The zero-point energy of springs on an infinite decorated chain of three sites per cell

Each site has a position x and a momentum p = −i∂/∂x. H is the sum of h over all shifts of the site numbers by multiples of 3. Enclose the ground-state energy per cell, e₀, for
  (a) 2h = p₁² + p₂² + p₃² + x₁² + x₂² + 2x₃² + 3(x₁ − x₂)² + 4(x₂ − x₃)² + (x₃ − x₄)² + (x₃ − x₆)²
  (b) 2h = p₁² + p₂² + p₃² + x₁² + 3x₂² + x₃² + 2(x₁ − x₂)² + 3(x₂ − x₃)² + (x₃ − x₄)² + (x₃ − x₆)²
  (c) 2h = p₁² + p₂² + p₃² + 2x₁² + 4x₂² + x₃² + 2(x₁ − x₂)² + 2(x₂ − x₃)² + (x₃ − x₄)² + (x₃ − x₆)²

Bounds are rounded outwards (lower ones down, upper ones up), and the rounded matrix W has its diagonal lowered where the proof needs it. Percentages come from the rounded numbers as printed.

(a) The potential is xᵀKx/2, with K = {K₁₁ = 5, K₁₂ = −3, K₂₂ = 8, K₂₃ = −4, K₃₃ = 9, K₃₄ = −1, K₃₆ = −1}, symmetric and periodic, with traces taken per cell. Dropping the springs gives e₀ ≥ 1 + √2/2 ≥ 1.7071, and a product of Gaussians gives e₀ ≤ ½Σ√Kᵢᵢ = 3/2 + √2 + √5/2 ≤ 4.0323. The exact answer is ½ tr √K, so let W be a rounded, symmetric √K. With A = ∇ + Wx and R = K − W², 2H = A†·A + ΣWᵢᵢ + xᵀRx. If R is diagonally dominant then R ⪰ 0, and ½ tr W is a lower bound. The energy of the state exp(−xᵀWx/2) exceeds that by ¼ tr(RW⁻¹), which is at most (tr R)/(4w) if W ⪰ w > 0.

Keeping only the diagonal and the bonds, take W = {W₁₁ = 1.8, W₁₂ = −0.6, W₂₂ = 2.3, W₂₃ = −0.7, W₃₃ = 2.5, W₃₄ = −0.2, W₃₆ = −0.2}.
Then R = {R₁₁ = 1.36, R₁₂ = −0.54, R₁₃ = −0.46, R₂₂ = 1.86, R₂₃ = −0.64, R₂₄ = −0.14, R₂₆ = −0.14, R₃₃ = 2.14, R₃₄ = −0.14, R₃₅ = −0.26, R₃₇ = −0.04, R₃₉ = −0.04}, whose diagonal dominates by 0.04, 0.14, 0.38. So e₀ ≥ 3.3. Gershgorin's discs give w = 1, and e₀ ≤ 3.3 + 5.36/(4·1) = 4.64, which does not improve on the earlier upper bound.

Take W = {W₁₁ = 1.95, W₁₂ = −0.65, W₁₃ = −0.1, W₂₂ = 2.45, W₂₃ = −0.75, W₂₄ = −0.05, W₂₆ = −0.05, W₃₃ = 2.75, W₃₄ = −0.2, W₃₅ = −0.05, W₃₆ = −0.2}.
Then R = {R₁₁ = 0.7225, R₁₂ = −0.225, R₁₃ = −0.06, R₁₄ = −0.0525, R₁₅ = −0.005, R₁₆ = −0.0525, R₂₂ = 1.005, R₂₃ = −0.195, R₂₄ = 0.065, R₂₅ = −0.1075, R₂₆ = 0.105, R₂₇ = −0.01, R₂₈ = −0.0025, R₂₉ = −0.01, R₃₃ = 0.74, R₃₄ = −0.15, R₃₅ = −0.02, R₃₆ = 0.005, R₃₇ = −0.0425, R₃₈ = −0.01, R₃₉ = −0.0425}, whose diagonal dominates by 0.0075, 0.14, 0. So e₀ ≥ 3.575. Gershgorin's discs give w = 0.9, and e₀ ≤ 3.575 + 2.4675/(4·0.9) = 409/96 ≤ 4.2605, which does not improve on the earlier upper bound.

Hence 3.575 ≤ e₀ ≤ 4.0323, a gap of 20% of the upper bound on what the springs add (4.0323 − 1.7071 = 2.3252). Numerically (uncertified) e₀ ≈ 3.8309, so the lower bound has 56% of the slack.

(b) Now K = {K₁₁ = 4, K₁₂ = −2, K₂₂ = 8, K₂₃ = −3, K₃₃ = 7, K₃₄ = −1, K₃₆ = −1}. Without springs, e₀ ≥ 1 + √3/2 ≥ 1.8660, and a product of Gaussians gives e₀ ≤ ½Σ√Kᵢᵢ = 1 + √2 + √7/2 ≤ 3.7371.

Keeping only the diagonal and the bonds, take W = {W₁₁ = 1.6, W₁₂ = −0.4, W₂₂ = 2.5, W₂₃ = −0.6, W₃₃ = 2.3, W₃₄ = −0.2, W₃₆ = −0.2}.
Then R = {R₁₁ = 1.24, R₁₂ = −0.36, R₁₃ = −0.28, R₂₂ = 1.23, R₂₃ = −0.12, R₂₄ = −0.12, R₂₆ = −0.12, R₃₃ = 1.23, R₃₄ = −0.22, R₃₅ = −0.2, R₃₆ = −0.08, R₃₇ = −0.04, R₃₉ = −0.04}, whose diagonal dominates by 0.22, 0.31, 0.01. So e₀ ≥ 3.2. Gershgorin's discs give w = 1, and e₀ ≤ 3.2 + 3.7/(4·1) = 4.125, which does not improve on the earlier upper bound.

Take W = {W₁₁ = 1.8, W₁₂ = −0.45, W₁₃ = −0.05, W₂₂ = 2.6, W₂₃ = −0.6, W₂₄ = −0.05, W₂₆ = −0.05, W₃₃ = 2.35, W₃₄ = −0.25, W₃₅ = −0.05, W₃₆ = −0.2}.
Then R = {R₁₁ = 0.49, R₁₂ = −0.0625, R₁₃ = −0.115, R₁₄ = −0.035, R₁₅ = −0.0025, R₁₆ = −0.0325, R₂₂ = 0.67, R₂₃ = −0.085, R₂₄ = 0.0675, R₂₅ = −0.0825, R₂₆ = 0.125, R₂₇ = −0.0125, R₂₈ = −0.0025, R₂₉ = −0.01, R₃₃ = 0.9675, R₃₄ = −0.025, R₃₅ = 0.015, R₃₆ = −0.1325, R₃₇ = −0.0525, R₃₈ = −0.01, R₃₉ = −0.0425}, whose diagonal dominates by 0.05, 0.11, 0.1475. So e₀ ≥ 3.375. Gershgorin's discs give w = 0.95, and e₀ ≤ 3.375 + 2.1275/(4·0.95) = 5981/1520 ≤ 3.9349, which does not improve on the earlier upper bound.

Hence 3.375 ≤ e₀ ≤ 3.7371, a gap of 19% of the upper bound on what the springs add (3.7371 − 1.866 = 1.8711). Numerically e₀ ≈ 3.6106, so the lower bound has 65% of the slack.

(c) Now K = {K₁₁ = 5, K₁₂ = −2, K₂₂ = 8, K₂₃ = −2, K₃₃ = 6, K₃₄ = −1, K₃₆ = −1}. Without springs, e₀ ≥ 3/2 + √2/2 ≥ 2.2071, and a product of Gaussians gives e₀ ≤ ½Σ√Kᵢᵢ = √2 + √5/2 + √6/2 ≤ 3.7570.

Take W = {W₁₁ = 2, W₁₂ = −0.4, W₂₂ = 2.6, W₂₃ = −0.4, W₃₃ = 2.1, W₃₄ = −0.2, W₃₆ = −0.2}.
Then R = {R₁₁ = 0.8, R₁₂ = −0.16, R₁₃ = −0.2, R₂₂ = 0.92, R₂₃ = −0.12, R₂₄ = −0.08, R₂₆ = −0.08, R₃₃ = 1.31, R₃₄ = −0.18, R₃₅ = −0.16, R₃₆ = −0.16, R₃₇ = −0.04, R₃₉ = −0.04}, whose diagonal dominates by 0.14, 0.32, 0.13. So e₀ ≥ 3.35. Gershgorin's discs give w = 1.1, and e₀ ≤ 3.35 + 3.03/(4·1.1) = 1777/440 ≤ 4.0387, which does not improve on the earlier upper bound.

Take W = {W₁₁ = 2.1, W₁₂ = −0.4, W₁₃ = −0.04, W₂₂ = 2.7, W₂₃ = −0.4, W₂₄ = −0.02, W₂₆ = −0.02, W₃₃ = 2.28, W₃₄ = −0.22, W₃₅ = −0.04, W₃₆ = −0.22, W₃₇ = −0.02, W₃₉ = −0.02}.
Then R = {R₁₁ = 0.3792, R₁₂ = −0.1048, R₁₃ = −0.034, R₁₄ = −0.0212, R₁₅ = −0.0016, R₁₆ = −0.0212, R₁₇ = −0.0008, R₁₉ = −0.0008, R₂₂ = 0.3876, R₂₃ = −0.0416, R₂₄ = 0.0064, R₂₅ = −0.032, R₂₆ = 0.01, R₂₇ = −0.0124, R₂₈ = −0.0008, R₂₉ = −0.0124, R₂,₁₀ = −0.0004, R₂,₁₂ = −0.0004, R₃₃ = 0.4916, R₃₄ = −0.0736, R₃₅ = 0.0224, R₃₆ = −0.0428, R₃₇ = 0.0376, R₃₈ = −0.0248, R₃₉ = 0.0412, R₃,₁₀ = −0.0088, R₃,₁₁ = −0.0008, R₃,₁₂ = −0.0088, R₃,₁₃ = −0.0004, R₃,₁₅ = −0.0004}, whose diagonal dominates by 0.0332, 0.084, 0.0164. So e₀ ≥ 3.54. Gershgorin's discs give w = 1.06, and e₀ ≤ 3.54 + 1.2584/(4·1.06) = 4067/1060 ≤ 3.8368, which does not improve on the earlier upper bound.

Hence 3.54 ≤ e₀ ≤ 3.7570, a gap of 14% of the upper bound on what the springs add (3.757 − 2.2071 = 1.5499). Numerically e₀ ≈ 3.6713, so the lower bound has 61% of the slack.